Casimir bounds for Mn₁₃ as a wheel of 12 with spokes to alternate sites

All 13 sites are Mn³⁺ (s = 2). H = Σ J Sᵢ·Sⱼ over 18 bonds (model values, cm⁻¹):
J = 4 on 1–2, 1–12, 2–3, 3–4, 4–5, 5–6, 6–7, 7–8, 8–9, 9–10, 10–11, 11–12
J = −4 on 1–13, 3–13, 5–13, 7–13, 9–13, 11–13
Bound E₀, the lowest of its 1.2×10⁹ energies, by splitting H into solvable pieces.

Bounds are rounded outwards (lower ones down, upper ones up). Gaps, the slack and its shares come from the printed numbers.

If H is a sum of pieces, E₀ is at least the sum of their lowest eigenvalues. S(A) sums the spins on the sites A, so S(A)² = Σ s(s+1) + 2Σ Sᵢ·Sⱼ. Two such spins of sizes a and b, coupled to c (written a ⊗ b → c), have S(A)·S(B) = [c(c+1) − a(a+1) − b(b+1)]/2. Images are under the 12 symmetries generated by (2 12)(3 11)(4 10)(5 9)(6 8) and (1 3)(4 12)(5 11)(6 10)(7 9).

Minimizing each bond, E₀ ≥ −12×4×2×(2 + 1) − 6×4×2×2 = −384. That would need S₁·S(2,12) = −2×6 = −12, below its minimum −10.

A star is a site with some of its neighbours. A linear program shares the couplings among stars:
  4 S₂·S(1,3) ≥ −4×2×(4 + 1) = −40; likewise S₄·S(3,5), S₆·S(5,7), S₈·S(7,9), S₁₀·S(9,11) and S₁₂·S(1,11)
  −4 S₁·S₁₃ ≥ −4×2×2 = −16; likewise S₃·S₁₃, S₅·S₁₃, S₇·S₁₃, S₉·S₁₃ and S₁₁·S₁₃
So E₀ ≥ −6×40 − 6×16 = −336. Bicliques such as S(1,3)·S(2,13) gain nothing.

Any state's mean energy bounds E₀ from above. A collinear state with 2, 4, 6, 8, 10, 12 down satisfies every bond and gives −18×16 = −288. In a coupled state Sᵢ acts as gᵢS(A) (projection theorem), with g = 1 at first. Joining A to B adds the energy K times the product S(A)·S(B), where K = Σ J gᵢgⱼ over the bonds between them:
  Align S(1,3,5,9,11,13) to 12: g = 1/6, inner bonds −5×4×4 = −80.
  Align S(2,4,10,12) to 8: g = 1/4.
  Align S(6,8) to 4: g = 1/2.
  S(1,3,5,9,11,13) with S(2,4,10,12), 12 ⊗ 8 → 4: product (20 − 156 − 72)/2 = −104, K = 8×4×(1/6)×(1/4) = 4/3, energy −416/3; g scales by (156 − 104)/20 = 13/5 and −8/5.
  S(1…5,9…13) with S₇, 4 ⊗ 2 → 6: product (42 − 20 − 6)/2 = 8, K = −4×(13/30) = −26/15, energy −208/15; g scales by (20 + 8)/42 = 2/3 and 1/3.
  S(1…5,7,9…13) with S(6,8), 6 ⊗ 4 → 2: product (6 − 42 − 20)/2 = −28, K = 2×4×(13/45)×(1/2) + 2×4×(1/3)×(1/2) = 112/45, energy −3136/45.
So E₀ ≤ −80 − 416/3 − 208/15 − 3136/45 = −2720/9, with S = 2.

method | certified E₀ | relative gap to −317.34
18 bonds | ≥ −384.00 | 21%
+ 87 stars | ≥ −336.00 | 5.9%
+ 6 bicliques | ≥ −336.00 | 5.9%
+ mixtures of S(A)², S(B)², S(A)·S(B) on pairs, ≤ 6 connected sites, stars or bicliques (<0.1 s) | ≥ −336.00 | 5.9%
SDP, ⟨O†O⟩ ≥ 0 for O linear in the spins (11 moments, <0.1 s) | ≥ −432.01 | 36%
SDP, O quadratic (308 moments, 0.3 s) | ≥ −318.07 | 0.23%
collinear | ≤ −288.00 | 9.2%
coupled | ≤ −302.22 | 4.8%
matrix-product state (80 multiplets kept, S = 2, 2 s) | ≤ −317.34 | 0

Uncertified ⟨Sᵢ·Sⱼ⟩, averaged over images, in the matrix-product state (coupled state in brackets): −4.70 (−4.34) on 1–2, 3.83 (3.91) on 1–13. The last split's slack, −317.34 + 336 = 18.66, divides among its pieces by how far their means in that state (from unrounded correlations) exceed their minima:
piece | mean | minimum | share with images
4 S₂·S(1,3) | −37.57 | −40 | 78%
−4 S₁·S₁₃ | −15.32 | −16 | 22%